The first gap of a non-separable three-dimensional optical lattice, without searching the zone

An atom in the infinite continuum has H = −(∂x² + 1.5∂y² + ∂z²) + V, of period 2π in each coordinate, with

V = −2.5 C₁ − 3 C₂ − 1.5 C₃ + 0.3 C₄ + 0.5 C₅
C₁ = cos x
C₂ = cos y
C₃ = cos z
C₄ = cos x cos y
C₅ = cos x cos 2y cos z

All quantities are dimensionless, and Eₙ(k) is the nth Bloch level. Bound Δ = min E₂(k) − max E₁(k).

Bounds are rounded outwards (lower ones down, upper ones up). Percentages and bounds on Δ come from the printed numbers.

First compare with separable potentials. For factors in [−1, 1], a product falls short of 1 by at most the sum of their shortfalls, and is at most the mean of their squares. Both bounds are exact at the origin:

−1 + cos x + cos y ≤ C₄ ≤ 1/2 + (1/4) cos 2x + (1/4) cos 2y
−2 + cos x + cos 2y + cos z ≤ C₅ ≤ 1/2 + (1/6) cos 2x + (1/6) cos 4y + (1/6) cos 2z
V ≥ V₋ = −1.3 − 1.7 cos x − 2.7 cos y + 0.5 cos 2y − cos z
V ≤ V₊ = 0.4 − 2.5 cos x + (19/120) cos 2x − 3 cos y + 0.075 cos 2y + (1/12) cos 4y − 1.5 cos z + (1/12) cos 2z

Their bands are sums of one-dimensional bands, whose edges are periodic or antiperiodic levels. Leaving out the constants:

axis | V₋: band 1 starts above | V₋: band 2 starts above | V₊: band 1 ends below
x | −0.851 | 0.618 | −1.391
y | −1.253 | 0.720 | −1.572
z | −0.379 | 0.594 | −0.674

So E₁ ≤ 0.4 − 1.391 − 1.572 − 0.674 = −3.237 and, exciting along z, E₂ ≥ −1.3 − 0.851 − 1.253 + 0.594 = −2.81. That proves Δ ≥ 0.427.

Next put walls at x, y, z = ±π. Every Bloch state is allowed by free (Neumann) walls, and every state within hard (Dirichlet) walls obeys any Bloch condition. So at all k, E₂ is at least the second free level N₂, and E₁ at most the first hard level D₁. The box's states separate by parity. Term by term V ≥ −(2.5×1 + 3×1 + 1.5×1 + 0.3×1 + 0.5×1) = −7.8, and subdividing the cell proves V ≥ v = −6.21.

The factor cosⁿ(x/2) vanishes on the walls, and has ⟨−∂x²⟩ = n²/(8n − 4) and ⟨cos hx⟩ = n!²/[(n − h)!(n + h)!]. The product with n = 3, 3 and 2 has kinetic energy 9/20 + 27/40 + 1/3, and ⟨C₁⟩ = 3/4, ⟨C₂⟩ = 3/4, ⟨C₃⟩ = 2/3, ⟨C₄⟩ = 9/16 and ⟨C₅⟩ = 3/20. So D₁ ≤ −3.422, which with the bound from V₋ gives Δ ≥ 0.612.

N₂ is the least of the second all-even free level and the other parities' lowest ones.

In large bases of sines and cosines, Ritz's method and a Schur complement, with V ≥ −6.21 on the omitted functions, give:

walls | first function | its energy | lowest level | second level
free | 1 | 0 | [−3.521, −3.520] | [−1.431, −1.430]
free | sin(z/2) | 1 | [−2.25821, −2.25820] | –
free | sin(y/2) | 1.875 | [−1.359, −1.358] | –
free | sin(x/2) | 1.5 | [−1.771, −1.770] | –
free | sin(y/2) sin(z/2) | 2.875 | [0.075, 0.076] | –
free | sin(x/2) sin(z/2) | 2.5 | [−0.455, −0.454] | –
free | sin(x/2) sin(y/2) | 3.45 | [0.599, 0.600] | –
free | sin(x/2) sin(y/2) sin(z/2) | 4.45 | [1.973, 1.974] | –
hard | cos(x/2) cos(y/2) cos(z/2) | −2.55 | [−3.48981, −3.48980] | –

So N₂ ≥ −2.25821, from the sin(z/2) level, D₁ ≤ −3.48980, and Δ ≥ 1.23159. Conversely, E₂ ≤ −2.25820 at k = (0, 0, 1/2) and E₁ ≥ −3.48981 at (1/2, 1/2, 1/2), so Δ ≤ 1.23161. Reflected in the walls, a box's states are Bloch states, and here the walls lose nothing within the precision. Smaller bases, with at least one function for each level, fall short of that upper bound on Δ as follows.

kinetic energy up to | free functions | N₂ ≥ | D₁ ≤ | Δ ≥ | relative shortfall | time
1 | 10 | −5.88 | −2.54 | −3.34 | 371% | 71 ms
2.5 | 28 | −5.00 | −2.54 | −2.46 | 300% | 0.3 s
5 | 65 | −2.71 | −3.40 | 0.69 | 44% | 0.2 s
10 | 158 | −2.2640 | −3.4891 | 1.2251 | 0.53% | 0.2 s
20 | 400 | −2.25822 | −3.48975 | 1.23153 | 0.0065% | 0.2 s

Moving one pair of walls to 0 and 2π gives N₂ ≥ −3.517 and D₁ ≤ −1.748 for x; N₂ ≥ −3.509 and D₁ ≤ −1.347 for y; N₂ ≥ −3.506 and D₁ ≤ −2.244 for z. Each of these fails to separate the bands.